Boundary terms in a cluster bound for the t–J model on the chain at n = 4/5

Spin-½ electrons move on an infinite one-dimensional lattice, and the operators c are projected so that no site is doubly occupied. The bonds are j–(j+1). Each site has two bonds.

  H = Σ_bonds [−t T_ij + J(S_i·S_j − (1/4) n_i n_j)],

with T_ij = Σ_σ (c†_iσ c_jσ + h.c.), n_i = n_i↑ + n_i↓ and S_i the spin at i. Here t = 1 and J = 1.5. There are n = 4/5 electrons per site, and e is the ground-state energy per site.

Take 6 consecutive sites, numbered 1 to 6. Which equalities between the means of equivalent operators raise its lower bound on e most, starting from equal weights?

Bounds are rounded outwards (lower ones down, upper ones up). Gaps and percentages come from the printed numbers.

Averaging a ground state over the lattice's symmetries keeps its energy and gives equivalent terms equal means. So if a cluster operator h has the same total coefficient, for each type of term, as one cell of H − μ Σ n_i, then e − 0.8μ = ⟨h⟩, which is at least the lowest level λ of h over all sectors of particle number and Sᶻ. Each bound has its own best μ, and a cluster's means refer to a mixture of the lowest states of h with the right density. The cluster has the bonds 12 23 34 45 56. Equal weights give
  h = −0.2(T_12 + T_23 + T_34 + T_45 + T_56) + 0.3(S_1·S_2 + S_2·S_3 + S_3·S_4 + S_4·S_5 + S_5·S_6) − 0.075(n_1 n_2 + n_2 n_3 + n_3 n_4 + n_4 n_5 + n_5 n_6) − μ[(1/6)(n_1 + n_2 + n_3 + n_4 + n_5 + n_6)],
and e ≥ −1.0768 at μ ≈ −0.23. The largest sector has 90 states. Some of the means that should agree are (uncertified)
  T_12 0.397, T_23 0.308, T_34 0.247;
  S_1·S_2 −0.399, S_2·S_3 −0.273, S_3·S_4 −0.343;
  n_1 n_2 0.585, n_2 n_3 0.667, n_3 n_4 0.679;
  n_1 0.746, n_2 0.830, n_3 0.824.

Upper bounds come from trial states. Uncorrelated sites, filled at random, have energy −0.24. A Fermi sea with one fixed spin direction on each site in a quadrupled cell (a net spin of 0.15 per site, densities that differ by up to 0.50 on equivalent sites) gives e ≤ −0.5926. Matrix-product states of bond dimension 16, 40 and 100 give e ≤ −1.0216, −1.0233 and −1.0236. A gap is the distance from a lower bound to −1.0236, relative to the energy −0.24 + 1.0236 = 0.7836 gained over the uncorrelated sites.

If operators F and G are equivalent in the lattice, a multiple of F − G may be added to h, and the best one forces ⟨F⟩ = ⟨G⟩. Below, operators are averaged over the permutations generated by (1 6)(2 5)(3 4). We write S_ij = ½ c†_i σ c_j + h.c. (σ being the Pauli matrices). For the five types of operator whose means disagree most, among simple ones on up to three orbitals, imposing just the most violated relation gives
  n_2 T_13 − n_3 T_24, with mean 0.258: e ≥ −1.0683;
  T_13 − T_24, with mean 0.238: e ≥ −1.0683;
  n_3 T_46 − n_1 T_24, with mean 0.191: e ≥ −1.0692;
  n_1 S_2·S_3 − n_2 S_3·S_4, with mean 0.173: e ≥ −1.0737;
  S_3·S_45 − S_3·S_12, with mean 0.167: e ≥ −1.0719.
Each step below makes such trials and keeps the best, reoptimizing all coefficients.
step | F | G | ⟨F⟩, ⟨G⟩ before | both after | lower bound | its rise as a share of the starting gap
1 | n_2 T_13 | n_3 T_24 | 0.323, 0.065 | 0.216 | −1.0683 | 16%
2 | n_2 S_4·S_5 | n_3 S_5·S_6 | −0.176, −0.282 | −0.239 | −1.0603 | 15%
3 | T_12 | T_23 | 0.394, 0.341 | 0.363 | −1.0594 | 1.7%
4 | S_3·S_4 | S_1·S_2 | −0.285, −0.323 | −0.309 | −1.0574 | 3.8%
5 | T_14 | T_25 | −0.152, −0.185 | −0.162 | −1.0570 | 0.8%
6 | S_2·S_3 | S_1·S_2 | −0.299, −0.306 | −0.303 | −1.0568 | 0.4%
7 | T_12 | T_34 | 0.377, 0.363 | 0.373 | −1.0564 | 0.8%
8 | n_2 | n_1 | 0.804, 0.795 | 0.800 | −1.0563 | 0.2%
9 | n_2 S_3·S_6 | n_1 S_2·S_5 | 0.039, 0.032 | 0.036 | −1.0561 | 0.4%
10 | n_2 S_5·S_6 | n_1 S_4·S_5 | −0.218, −0.224 | −0.223 | −1.0558 | 0.6%
11 | n_3 S_1·S_2 | n_1 S_2·S_3 | −0.195, −0.202 | −0.199 | −1.0556 | 0.4%
12 | S_2·S_56 | S_1·S_45 | −0.070, −0.075 | −0.071 | −1.0555 | 0.2%
13 | S_1·S_25 | S_2·S_36 | 0.125, 0.121 | 0.123 | −1.0554 | 0.2%
14 | S_1·S_24 | S_3·S_46 | 0.018, 0.015 | 0.017 | −1.0553 | 0.2%

At step 4 the largest mismatch, 0.048 between n_2 n_5 and n_1 n_4, would have gained 0.0009, against 0.0020 for the one kept. Steps 1, 2, 5, 9, 10, 11, 12, 13 and 14 bring in operators that h did not contain. Rounded to three decimals, the final certificate, at μ = −0.231, adds to h
  0.002(n_2 T_13 − n_3 T_24) − 0.129(n_2 S_4·S_5 − n_3 S_5·S_6) + 0.071(T_12 − T_23) + 0.128(S_3·S_4 − S_1·S_2) − 0.009(T_14 − T_25) + 0.25(S_2·S_3 − S_1·S_2) + 0.074(T_12 − T_34) + 0.054(n_2 − n_1) + 0.047(n_2 S_3·S_6 − n_1 S_2·S_5) + 0.037(n_2 S_5·S_6 − n_1 S_4·S_5) + 0.026(n_3 S_1·S_2 − n_1 S_2·S_3) + 0.041(S_2·S_56 − S_1·S_45) + 0.085(S_1·S_25 − S_2·S_36) + 0.058(S_1·S_24 − S_3·S_46).
With 0, 1, 2, … electrons the lowest levels are about 0.00, −0.37, −0.65, −0.78, −0.870, −0.870, −0.871. The proved minimum gives e ≥ −0.8706 − 0.231 × 0.8 = −1.0554. A separate certificate, not shown, has less rounded coefficients, and its own minimum over all particle numbers gives −1.0553.

Optimizing the weights of H's terms imposes 8 relations and gives −1.0565. Whole families add to that:
family | more relations | lower bound | share of that gap closed
+ S_k·S_ij | 14 | −1.0553 | 3.6%
+ n_k S_i·S_j | 14 | −1.0553 | 3.6%
+ n_k T_ij | 14 | −1.0562 | 0.9%
+ T_ij | 2 | −1.0562 | 0.9%
+ S_i·S_j | 2 | −1.0563 | 0.6%
+ n_i n_j | 2 | −1.0563 | 0.6%
+ n_k n_i n_j | 4 | −1.0563 | 0.6%
+ the families on up to two orbitals together | 6 | −1.0561 | 1.2%
+ the families on up to three orbitals together | 52 | −1.0547 | 5.5%
The single families' largest mismatches at the optimized weights are S_2·S_15 0.113 against S_3·S_26 0.104; n_3 S_1·S_4 −0.024 against n_3 S_2·S_5 −0.033; n_2 T_36 −0.143 against n_1 T_25 −0.164; T_14 −0.155 against T_25 −0.177; S_1·S_4 0.008 against S_2·S_5 −0.002; n_1 n_4 0.620 against n_2 n_5 0.616; n_1 n_3 n_4 0.435 against n_2 n_3 n_5 0.430.
The last row took 0.8 s from a warm start, and the 14 chosen relations reach 97% of its gain over their starting point.

The gap 0.0311 of the best bound splits among the terms of H by the difference of their uncertified means:
term | coefficient per site | mean in the bound | in the best trial state | part of the gap
T_ij | −1 | 0.3730 | 0.3595 | 0.014
S_i·S_j | 1.5 | −0.3030 | −0.2904 | 0.019
n_i n_j | −0.375 | 0.6056 | 0.6096 | −0.002

Result: −1.0547 ≤ e ≤ −1.0236, a gap of 4.0%. The lower bound comes from adding the families on up to three orbitals together, by a separate certificate that is not shown. The best mean-field energy found, −0.5926, is too high by 0.4310 to 0.4621.